A one-dimensional mixture of four Bose gases with contact repulsion

Spinless particles fill an infinite line, with ħ = 1, total density 1 and pair potentials λc δ(x − x′). We bound the ground-state energy per particle, E, at λ = 0.05, 0.2, 1 and 10.

Species | Density | Mass | c with A | c with B | c with C | c with D
A (boson) | 0.3 | 1 | 4 | 1 | 1 | 0
B (boson) | 0.2 | 1 | 1 | 2 | 2 | 2
C (boson) | 0.3 | 2 | 1 | 2 | 2 | 4
D (boson) | 0.2 | 2 | 0 | 2 | 4 | 2

Bounds on E and e(γ) are rounded outwards (lower ones down, upper ones up). Gaps come from the printed numbers.

A Lieb–Liniger gas of density n, inverse mass μ and coupling g has the energy density μn³e(γ)/2, with γ = g/(μn). Here e rises from γ at weak coupling to π²/3, and is enclosed from its integral equation, at the unrounded γ. The lowest state of any symmetry is bosonic, so this is a lower bound for any set of species that share μ and g. Split H into such pieces, where the μ's of those that hold a species add to at most its 1/mass, and the g's of those that hold a pair to at most its λc. The pieces' energies add to a lower bound.

λ | Piece | n | μ | g | γ | e(γ) ≥ | Energy
0.05 | ABC | 0.8 | 0.26 | 0.05 | 0.240 | 0.1940 | 0.01291
0.05 | BCD | 0.7 | 0.24 | 0.05 | 0.298 | 0.2344 | 0.00965
0.05 | A | 0.3 | 0.74 | 0.15 | 0.676 | 0.4691 | 0.00469
0.05 | D | 0.2 | 0.26 | 0.05 | 0.962 | 0.6201 | 0.00064
So E ≥ 0.0278. Unused coupling: BD 0.05, CD 0.15.
0.2 | ABC | 0.8 | 0.26 | 0.2 | 0.962 | 0.6201 | 0.04127
0.2 | BCD | 0.7 | 0.238 | 0.2 | 1.20 | 0.7335 | 0.02994
0.2 | A | 0.3 | 0.74 | 0.6 | 2.70 | 1.270 | 0.01269
0.2 | D | 0.2 | 0.262 | 0.2 | 3.82 | 1.545 | 0.00162
So E ≥ 0.0855. Unused coupling: BD 0.2, CD 0.6.
1 | ABC | 0.8 | 0.29 | 1 | 4.31 | 1.646 | 0.1222
1 | BCD | 0.7 | 0.21 | 0.97 | 6.60 | 1.995 | 0.0718
1 | BD | 0.4 | 0.047 | 0.03 | 1.60 | 0.9006 | 0.0014
1 | A | 0.3 | 0.71 | 3 | 14.1 | 2.534 | 0.0243
1 | D | 0.2 | 0.243 | 1 | 20.6 | 2.737 | 0.0027
So E ≥ 0.222. Unused coupling: BC 0.03, BD 1, CC 0.03, CD 3.03.
10 | ABC | 0.8 | 0.5 | 9.7 | 24.3 | 2.810 | 0.3597
10 | AB | 0.5 | 0.041 | 0.285 | 13.9 | 2.527 | 0.0065
10 | BD | 0.4 | 0.459 | 10 | 54.5 | 3.061 | 0.0450
10 | A | 0.3 | 0.459 | 30.015 | 218 | 3.230 | 0.0200
10 | D | 0.2 | 0.041 | 10 | 1220 | 3.279 | 0.0005
So E ≥ 0.431. Unused coupling: AB 0.015, AC 0.3, BB 0.015, BC 10.3, BD 10, CC 10.3, CD 40.

From above, a group of species shares one Lieb–Liniger wavefunction, with μ averaged over its particles and g over its pairs. Groups that overlap are independent, and add the mean field λc n n′ for each two of their species. Separate domains divide the line; n is then the density inside one, and its energy is weighted by its share.

λ | Group | Domain (share) | n | μ | g | γ | e(γ) ≤ | Energy
0.05 | A | 1 (0.68) | 15/34 | 1 | 0.2 | 0.453 | 0.3370 | 0.00984
0.05 | BD | 1 (0.68) | 10/17 | 0.75 | 0.1 | 0.227 | 0.1842 | 0.00956
0.05 | C | 2 (0.32) | 15/16 | 0.5 | 0.1 | 0.213 | 0.1745 | 0.01150
Mean field adds 0.00441, so E ≤ 0.0354.
0.2 | A | 1 (0.68) | 15/34 | 1 | 0.8 | 1.81 | 0.9837 | 0.02872
0.2 | BD | 1 (0.68) | 10/17 | 0.75 | 0.4 | 0.907 | 0.5927 | 0.03076
0.2 | C | 2 (0.32) | 15/16 | 0.5 | 0.4 | 0.853 | 0.5652 | 0.03726
Mean field adds 0.01765, so E ≤ 0.1144.
1 | A | 1 (0.45) | 2/3 | 1 | 4 | 6.00 | 1.919 | 0.1279
1 | D | 1 (0.45) | 4/9 | 0.5 | 2 | 9.00 | 2.235 | 0.0221
1 | B | 2 (0.23) | 20/23 | 1 | 2 | 2.30 | 1.151 | 0.0870
1 | C | 3 (0.32) | 15/16 | 0.5 | 2 | 4.27 | 1.638 | 0.1080
So E ≤ 0.345.
10 | A | 1 (0.42) | 5/7 | 1 | 40 | 56.0 | 3.068 | 0.2348
10 | D | 1 (0.42) | 10/21 | 0.5 | 20 | 84.0 | 3.139 | 0.0356
10 | B | 2 (0.26) | 10/13 | 1 | 20 | 26.0 | 2.840 | 0.1680
10 | C | 3 (0.32) | 15/16 | 0.5 | 20 | 42.7 | 3.003 | 0.1980
So E ≤ 0.637.

Method | λ = 0.05 | λ = 0.2 | λ = 1 | λ = 10
E ≥, pieces of one species (0.03 s per λ) | 0.0121 | 0.0328 | 0.065 | 0.083
E ≥, pieces of up to two species (0.08 s) | 0.0226 | 0.0671 | 0.167 | 0.299
E ≥, pieces of up to three species (0.1 s) | 0.0278 | 0.0855 | 0.222 | 0.431
E ≥, pieces of up to four species (0.1 s) | 0.0278 | 0.0855 | 0.222 | 0.431
E ≤, all independent | 0.0417 | 0.1510 | 0.656 | 5.984
E ≤, one group | 0.0404 | 0.1376 | 0.456 | 1.060
E ≤, all apart | 0.0525 | 0.1728 | 0.525 | 1.058
E ≤, best grouping | 0.0354 | 0.1144 | 0.345 | 0.637
best gap/upper bound | 21% | 25% | 36% | 32%